Where Temple's bound loses for ¹A₁, ³A₁ and ³B₂ in LiH₂³⁺ (isosceles triangle with apex angle 30°, R = 1.25 bohr)

Two electrons move in the continuum around fixed nuclei: H(1) and H(2) are each a distance R from Li, at an angle of 30°, where R = 1.25. In atomic units Ĥ = h₁ + h₂ + 1/r₁₂, with h = −∇²/2 − 1/r_H(1) − 3/r_Li − 1/r_H(2). Energies omit the nuclear repulsion, 1/0.647 + 2·3/1.25 ≈ 6.35. The point group is C2v, with H(1) at (0, 0.32, −0.72), Li at (0, 0, 0.48) and H(2) at (0, −0.32, −0.72). In each of the sectors ¹A₁ (totally symmetric), ³A₁ and ³B₂ (transforming like y), the levels are E₀ ≤ E₁ ≤ …, with each multiplet counted once. How is a trial function's residual spread over kinetic energy, and what does weighting it gain?

Bounds are rounded outwards (lower ones and ρ down, upper ones up), and gaps and percentages come from the printed numbers. Gaps, w and w·m are rounded up, and shares of ‖r‖² down.

Certified lower bounds on the levels of h include −6.158 (1a₁), −3.610 (2a₁), −2.491 (1b₂), −2.046 (3a₁), −1.560 (4a₁), −1.470 (2b₂) and −1.193 (3b₂). Their sums bound the levels of Ĥ, as the repulsion is positive. Bazley's projection, 1/r₁₂ ≥ (Q r₁₂ Q)⁻¹ with Q spanned by the pairs of 39 orbitals, restores part of it:

sector | some low configurations without repulsion | Bazley's E₀ ≥ | Bazley's E₁ ≥
¹A₁ | (1a₁)² −12.316, 1a₁ 2a₁ −9.768, 1a₁ 3a₁ −8.204 | −10.774 | −8.799
³A₁ | 1a₁ 2a₁ −9.768, 1a₁ 3a₁ −8.204, 1a₁ 4a₁ −7.718 | −9.007 | −7.596
³B₂ | 1a₁ 1b₂ −8.649, 1a₁ 2b₂ −7.628, 1a₁ 3b₂ −7.351 | −7.924 | −7.117

For a normalized ψ of K symmetrized correlated Gaussians, λ = ⟨Ĥ⟩ is an upper bound and r = (Ĥ − λ)ψ is the residual. If λ < ρ ≤ E₁, then (Ĥ − E₀)(Ĥ − ρ) ≥ 0, which gives Temple's E₀ ≥ λ − ‖r‖²/(ρ − λ). Even with half its kinetic energy, h is certified to stay above −11.1. So with T the electrons' kinetic energy and any s > 0, Ĥ + c ≥ (T + s)/2 for c = 22.2 + s/2. Dividing the product by Ĥ + c discounts the residual's short wavelengths, and gives the weighted bound E₀ ≥ λ − μ(ρ + c)/(ρ − λ) for a certified μ ≥ 2⟨r|(T + s)⁻¹|r⟩. Both norms are rounded up far enough to cover the rounding of λ.

Both norms come from m(t) = ⟨r|exp(−tT)|r⟩, in which kinetic energies above about 1/t are damped: ‖r‖² = m(0), and μ must be at least 2∫exp(−st)m(t)dt over t > 0. That integrand is convex, so trapezoids overestimate it, and any μ ≥ Σ w·m will do. The weight w is exp(−st) times the lengths of the intervals beside t, with 2/s for the unbounded one. Each sector's first table has m for several bases, and that sum for the largest, all rounded up. Its second compares some smaller bases' gaps with their error, estimated by the height δ of their λ above the best one.

¹A₁ has ρ = −8.799, s = 5 and c = 24.7:

t | m, K = 16 | m, K = 64 | m, K = 256 | w | w·m
0 | 8.12 | 1.14 | 0.278 | 2.00×10⁻⁷ | 5.56×10⁻⁸
2×10⁻⁷ | not computed | not computed | 0.0313 | 1.00×10⁻⁶ | 3.13×10⁻⁸
1×10⁻⁶ | not computed | not computed | 0.00362 | 4.80×10⁻⁶ | 1.74×10⁻⁸
5×10⁻⁶ | not computed | 0.145 | 0.000869 | 1.90×10⁻⁵ | 1.66×10⁻⁸
2×10⁻⁵ | not computed | 0.0643 | 0.000393 | 9.50×10⁻⁵ | 3.74×10⁻⁸
0.0001 | 2.01 | 0.0201 | 0.000163 | 0.000480 | 7.83×10⁻⁸
0.0005 | 0.705 | 0.00573 | 6.40×10⁻⁵ | 0.00190 | 1.22×10⁻⁷
0.002 | 0.249 | 0.00189 | 2.53×10⁻⁵ | 0.00941 | 2.39×10⁻⁷
0.01 | 0.0541 | 0.000475 | 6.67×10⁻⁶ | 0.0457 | 3.05×10⁻⁷
0.05 | 0.00967 | 7.97×10⁻⁵ | 1.04×10⁻⁶ | 0.148 | 1.54×10⁻⁷
0.2 | 0.00165 | 9.12×10⁻⁶ | 1.14×10⁻⁷ | 0.203 | 2.32×10⁻⁸

The sum is at most 1.08×10⁻⁶. With μ = 1.08×10⁻⁶ and λ = −10.65297699 the gap is 1.08×10⁻⁶·15.901/1.85397699 ≤ 0.00000927, against Temple's 0.278/1.85397699 ≤ 0.150. So E₀ ∈ [−10.65298626, −10.65297699].

K | λ | δ | ‖r‖² | μ | Temple gap/δ | weighted gap/δ
4 | −10.554 | 0.0990 | 25.4 | 0.186 | 146 | 17
8 | −10.628 | 0.0250 | 13.4 | 0.0491 | 293 | 17
16 | −10.6489 | 0.00408 | 8.12 | 0.00972 | 1076 | 20
32 | −10.65256 | 0.000417 | 3.14 | 0.00104 | 4062 | 21
64 | −10.652943 | 3.40×10⁻⁵ | 1.14 | 8.83×10⁻⁵ | 18085 | 22

³A₁ has ρ = −7.596, s = 5 and c = 24.7:

t | m, K = 16 | m, K = 64 | m, K = 256 | w | w·m
0 | 5.84 | 0.936 | 0.232 | 1.00×10⁻⁶ | 2.32×10⁻⁷
1×10⁻⁶ | not computed | not computed | 0.00688 | 5.00×10⁻⁶ | 3.44×10⁻⁸
5×10⁻⁶ | not computed | not computed | 0.00165 | 1.90×10⁻⁵ | 3.14×10⁻⁸
2×10⁻⁵ | not computed | 0.0948 | 0.000626 | 9.50×10⁻⁵ | 5.95×10⁻⁸
0.0001 | 1.54 | 0.0305 | 0.000220 | 0.000480 | 1.06×10⁻⁷
0.0005 | 0.692 | 0.00921 | 9.50×10⁻⁵ | 0.00190 | 1.81×10⁻⁷
0.002 | 0.306 | 0.00287 | 4.27×10⁻⁵ | 0.00941 | 4.02×10⁻⁷
0.01 | 0.0735 | 0.000785 | 1.23×10⁻⁵ | 0.0457 | 5.63×10⁻⁷
0.05 | 0.0131 | 0.000148 | 1.90×10⁻⁶ | 0.148 | 2.82×10⁻⁷
0.2 | 0.00181 | 1.72×10⁻⁵ | 2.00×10⁻⁷ | 0.203 | 4.06×10⁻⁸

The sum is at most 1.94×10⁻⁶. With μ = 1.94×10⁻⁶ and λ = −8.9929227 the gap is 1.94×10⁻⁶·17.104/1.3969227 ≤ 0.0000238, against Temple's 0.232/1.3969227 ≤ 0.167. So E₀ ∈ [−8.9929465, −8.9929227].

K | λ | δ | ‖r‖² | μ | Temple gap/δ | weighted gap/δ
1 | −8.175 | 0.818 | 27.9 | 1.20 | 59 | 43
2 | −8.726 | 0.267 | 26.6 | 0.433 | 88 | 25
4 | −8.895 | 0.0979 | 18.6 | 0.138 | 146 | 19
8 | −8.963 | 0.0299 | 12.0 | 0.0532 | 294 | 22

³B₂ has ρ = −7.117, s = 5 and c = 24.7:

t | m, K = 16 | m, K = 64 | m, K = 256 | w | w·m
0 | 5.32 | 1.11 | 0.253 | 5.00×10⁻⁶ | 1.27×10⁻⁶
5×10⁻⁶ | not computed | not computed | 0.00607 | 2.00×10⁻⁵ | 1.22×10⁻⁷
2×10⁻⁵ | not computed | 0.113 | 0.00274 | 9.50×10⁻⁵ | 2.61×10⁻⁷
0.0001 | 1.30 | 0.0472 | 0.00106 | 0.000480 | 5.09×10⁻⁷
0.0005 | 0.385 | 0.0160 | 0.000466 | 0.00190 | 8.86×10⁻⁷
0.002 | 0.189 | 0.00553 | 0.000217 | 0.00941 | 2.05×10⁻⁶
0.01 | 0.0717 | 0.00141 | 7.19×10⁻⁵ | 0.0457 | 3.29×10⁻⁶
0.05 | 0.0165 | 0.000288 | 1.40×10⁻⁵ | 0.148 | 2.08×10⁻⁶
0.2 | 0.00232 | 4.06×10⁻⁵ | 1.90×10⁻⁶ | 0.203 | 3.86×10⁻⁷

The sum is at most 1.09×10⁻⁵. With μ = 1.09×10⁻⁵ and λ = −7.910923 the gap is 1.09×10⁻⁵·17.583/0.793923 ≤ 0.000242, against Temple's 0.253/0.793923 ≤ 0.319. So E₀ ∈ [−7.911165, −7.910923].

K | λ | δ | ‖r‖² | μ | Temple gap/δ | weighted gap/δ
1 | −7.147 | 0.764 | 21.4 | 1.03 | 934 | 790
2 | −7.681 | 0.230 | 22.2 | 0.346 | 171 | 47
4 | −7.828 | 0.0829 | 15.7 | 0.118 | 266 | 35
8 | −7.887 | 0.0239 | 10.1 | 0.0429 | 549 | 41

At most 2.72 m(t) of ‖r‖² can lie at kinetic energies T < 1/t, so the rest lies higher. That share is shown for the largest basis, using a lower bound on its ‖r‖². The table also gives the factors by which the error and the two norms fall as K grows, and the enclosure's width relative to the ionization energy (the ion's ground energy, from a separate trial function, less this level's upper bound: −6.156 + 10.652 = 4.496 for ¹A₁, −6.156 + 8.992 = 2.836 for ³A₁, −6.156 + 7.910 = 1.754 for ³B₂).

sector | share of ‖r‖² | K | δ falls by | μ by | ‖r‖² by | width | seconds for the largest basis
¹A₁ | 1 − 2.72·0.00362/0.277 ≥ 96% at T > 1000000 | 16 → 64 | 120 | 110 | 7.1 | 0.00021% | 81
³A₁ | 1 − 2.72·0.00688/0.231 ≥ 91% at T > 1000000 | 2 → 8 | 8.9 | 8.1 | 2.2 | 0.00084% | 83
³B₂ | 1 − 2.72·0.00607/0.252 ≥ 93% at T > 200000 | 2 → 8 | 9.6 | 8.1 | 2.2 | 0.014% | 71